Stark shift of cyclobutylamine at 10 kV/cm

Treat cyclobutylamine (SMILES NC1CCC1), in one puckered conformation, with the dihedral H–C–N–(lone pair) near 180°, as a rigid rotor with principal axes a, b and c, ignoring nuclear spin and any torsion or inversion (whose tunnelling can average away a component of a real dipole). Its calculated dipole (B3LYP/def2-SVPD) is 0.3 D along the a axis and 1.23 D along the c axis. With no angular momentum about the field, a state is a function of the field's direction n = (x, y, z) in the frame (a, b, c). In GHz, with its rounded rotational constants, a coupling of 0.5034 per D·kV/cm and L = −i n×∇ on the unit sphere,

H = 9.9 L_x² + 4.27 L_y² + 3.37 L_z² − 1.51x − 6.19z.

Bound its lowest eigenvalue E, and how well 10 kV/cm orients the dipole. All claims are about this model, not about experiment.

Bounds, including derived ones and any figure marked "at least", are rounded outwards (lower ones down, upper ones up), and the field term's minimum is rounded down. Gaps and percentages come from the printed bounds.

The field term alone gives E ≥ −6.37152. To use the kinetic energy, take Barta's bound E ≥ min Hψ/ψ with ψ = exp(k·n). The linear part of this local energy is (7.64k_x − 1.51)x + (14.17k_z − 6.19)z, when k_y = 0, and the rest is −9.9(n×k)_x² − 4.27(n×k)_y² − 3.37(n×k)_z². Cancelling the linear part, with k ≈ (0.198, 0, 0.437), proves E ≥ −2.03. The better choice k = (0.15, 0, 0.36) has

Hψ/ψ ≈ −0.364x − 1.0888z − 0.5534x² + 0.4612xz − 1.3589y² − 0.0961z².

Add 1.359(x² + y² + z² − 1), which is zero, and complete the squares:

0.8056(x + 0.2862z − 0.2259)² + 0.000135y² + 1.197(z − 0.4113)² − 1.6026.

Done in exact fractions, this gives E ≥ −1.603.

From above, k = (0.18, 0, 0.42) has |⟨n⟩| = coth 2|k| − 1/(2|k|) = 0.288914, with |k| = 0.456946, and energy (0.288914/0.456946)(3.82·0.18² + 7.085·0.42² − 1.51·0.18 − 6.19·0.42). Hence E ≤ −0.9471.

For a convergent ladder, keep the spherical harmonics up to J, and within the rest replace the field term by its minimum, about −6.37152. That lowers H and leaves only shell J + 1 coupled; higher shells lie above 3.37(J + 2)(J + 3) − 6.37152. At J = 0 the coupled levels solve E = −1.51²/[3(1.268 − E)] − 6.19²/[3(7.798 − E)], the rest of shell 1 lies at 6.898, and the bound is the least of all these.

J | lower | Ritz (upper) | gap/|E| | time
0 | −1.7 | 0 | 179% | 5 ms
1 | −0.956 | −0.934 | 2.3% | 6 ms
2 | −0.951855 | −0.951773 | 0.0086% | 6 ms
3 | −0.95184651 | −0.95184639 | 1.3×10⁻⁵% | 7 ms
4 | −0.95184651 | −0.95184650 | 1.1×10⁻⁶% | 8 ms

So the exponentials miss E by 68% from below and 0.50% from above, and the ladder passes them at J = 1 and J = 2. Second-order perturbation theory, −(1.51²/7.64 + 6.19²/14.17)/3 = −1.0008, is too low by at least 0.048. Harmonic libration about the field, with quanta 7.376 and 11.02, gives half their sum less 6.37152, or 2.8265, too high by at least 3.7. Taken alone, the dipole along a gives [−0.098552, −0.098551] and the dipole along c gives [−0.86426, −0.86425]; their sum is too low by at least 0.010.

E is concave in the field, and its slope against the relative field is −√(1.51² + 6.19²)⟨cos⟩, for the angle between dipole and field. At 9.9 and 10.1 kV/cm it is at least −0.93377 and −0.97009, against at most −0.95184 midway. So (−0.93377 + 0.95184)/0.01 ≤ √(1.51² + 6.19²)⟨cos⟩ ≤ (−0.95184 + 0.97009)/0.01, and for cyclobutylamine ⟨cos⟩ lies in [0.2836, 0.2865]. The last Ritz state has ⟨n⟩ = (0.115, 0, 0.265), uncertified, for a dipole along (0.237, 0, 0.972). The next eigenvalue of this H, 7.64 above E without a field, lies in [7.346848, 7.346849] by the last row's matrices, which is 8.29869 to 8.29870 above it.

Gaps and ratios use the printed bounds unless stated. Intermediate decimals and uncertified values are each rounded from full precision, but the libration estimate uses the printed ones. The comparisons with E use the table's best bounds, which are tighter than the worked exponentials'.